Temple's inequality for a quadratic-plus-quartic potential on the line

(a) A particle on the line has H = −d²/dx² + V with V = 2x⁴ + x²/2 (ħ²/2m = 1). E₀ is its lowest energy. Enclose E₀ from the mean and variance of H in simple states, with a proved bound on the next level.
(b) As in (a), with V = 2x⁴ + 9x².

Bounds are rounded outwards (lower ones down, upper ones up), ρ is rounded down, and energy variances are rounded up. Gaps and percentages come from the rounded numbers as printed.

(a) The ground state has no node, so work among even states. By symmetry all formulas are written for x > 0.

Let E₁ be the next level in this sector. The harmonic potential V₀ = 4x² has levels eₙ = 2(4n + 1). Since
  V − V₀ + 49/32 = 2x⁴ − 7x²/2 + 49/32 = 2(x² − 7/8)² ≥ 0
min–max gives E₁ ≥ 10 − 49/32 = 271/32.

If E₁ ≥ ρ, then (H − E₀)(H − ρ) ≥ 0, so a state of mean energy η < ρ and variance σ² gives Temple's bounds η − σ²/(ρ − η) ≤ E₀ ≤ η. Take ρ = 25/3.

For ψ = φ = e^(−x²), (H − 2)ψ = (2x⁴ − 7x²/2)φ. Averaging over the normalized φ², ⟨xⁿ⁺²⟩/⟨xⁿ⟩ = (n + 1)/4, so ⟨x²⟩ = 1/4, ⟨x⁴⟩ = 3/16, ⟨x⁶⟩ = 15/64 and ⟨x⁸⟩ = 105/256. Then
  (ψ, (H − 2)ψ) = ⟨2x⁴ − 7x²/2⟩ = 3/8 − 7/8 = −1/2
  ‖(H − 2)ψ‖² = ⟨4x⁸ − 14x⁶ + 49x⁴/4⟩ = 105/64 − 105/32 + 147/64 = 21/32
so η = 2 − 1/2 = 3/2 and σ² = 21/32 − (1/2)² = 13/32. Thus E₀ ≥ 3/2 − (13/32)/(25/3 − 3/2) = 945/656 > 1.4405.

For ψ = (1 + 4x²/5)φ with φ = e^(−3x²/2), (H − 1)ψ = (8x⁶/5 − 24x⁴/5 + 27x²/10 + 2/5)φ. Averaging over the normalized φ², ⟨xⁿ⁺²⟩/⟨xⁿ⟩ = (n + 1)/6, so ⟨x²⟩ = 1/6, ⟨x⁴⟩ = 1/12, ⟨x⁶⟩ = 5/72, ⟨x⁸⟩ = 35/432, ⟨x¹⁰⟩ = 35/288 and ⟨x¹²⟩ = 385/1728. Then
  ‖ψ‖² = ⟨16x⁴/25 + 8x²/5 + 1⟩ = 4/75 + 4/15 + 1 = 33/25
  (ψ, (H − 1)ψ) = ⟨32x⁸/25 − 56x⁶/25 − 66x⁴/25 + 151x²/50 + 2/5⟩ = 14/135 − 7/45 − 11/50 + 151/300 + 2/5 = 341/540
  ‖(H − 1)ψ‖² = ⟨64x¹²/25 − 384x¹⁰/25 + 792x⁸/25 − 616x⁶/25 + 69x⁴/20 + 54x²/25 + 4/25⟩ = 77/135 − 28/15 + 77/30 − 77/45 + 23/80 + 9/25 + 4/25 = 3961/10800
so η = 1 + (341/540)/(33/25) = 479/324 and σ² = (3961/10800)/(33/25) − (155/324)² < 0.049. Thus E₀ ≥ 479/324 − 0.049/(25/3 − 479/324) > 1.4712.

So 1.4712 ≤ E₀ ≤ 1.4784, a gap of 0.49% of the zero-point energy. Numerically (uncertified) E₀ ≈ 1.47552. On the same scale the lower bounds 1.4405 and 1.4712 miss it by 2.4% and 0.29%, and the upper bounds 1.5000 and 1.4784 by 1.7% and 0.20%. Weinstein's η − σ, which is first order in σ, gives only E₀ ≥ 1.2570 for the last state.

(b) The harmonic potential V₀ = 49x²/4 has levels eₙ = (7/2)(4n + 1). Since
  V − V₀ + 4/3 = 2x⁴ − 13x²/4 + 4/3 = 2(x² − 13/16)² + 5/384 ≥ 0
min–max gives E₁ ≥ 35/2 − 4/3 = 97/6.

Take ρ = 97/6.

For ψ = φ = e^(−5x²/3), (H − 10/3)ψ = (2x⁴ − 19x²/9)φ. Averaging over the normalized φ², ⟨xⁿ⁺²⟩/⟨xⁿ⟩ = 3(n + 1)/20, so ⟨x²⟩ = 3/20, ⟨x⁴⟩ = 27/400, ⟨x⁶⟩ = 81/1600 and ⟨x⁸⟩ = 1701/32000. Then
  (ψ, (H − 10/3)ψ) = ⟨2x⁴ − 19x²/9⟩ = 27/200 − 19/60 = −109/600
  ‖(H − 10/3)ψ‖² = ⟨4x⁸ − 76x⁶/9 + 361x⁴/81⟩ = 1701/8000 − 171/400 + 361/1200 = 2063/24000
so η = 10/3 − 109/600 = 1891/600 and σ² = 2063/24000 − (109/600)² < 0.053. Thus E₀ ≥ 1891/600 − 0.053/(97/6 − 1891/600) > 3.1475.

So 3.1475 ≤ E₀ ≤ 3.1517, a gap of 0.13% of the zero-point energy. Numerically (uncertified) E₀ ≈ 3.14961. On the same scale the lower bound misses it by 0.067%, and the upper by 0.066%. Weinstein's η − σ, which is first order in σ, gives only E₀ ≥ 2.9214 for this state.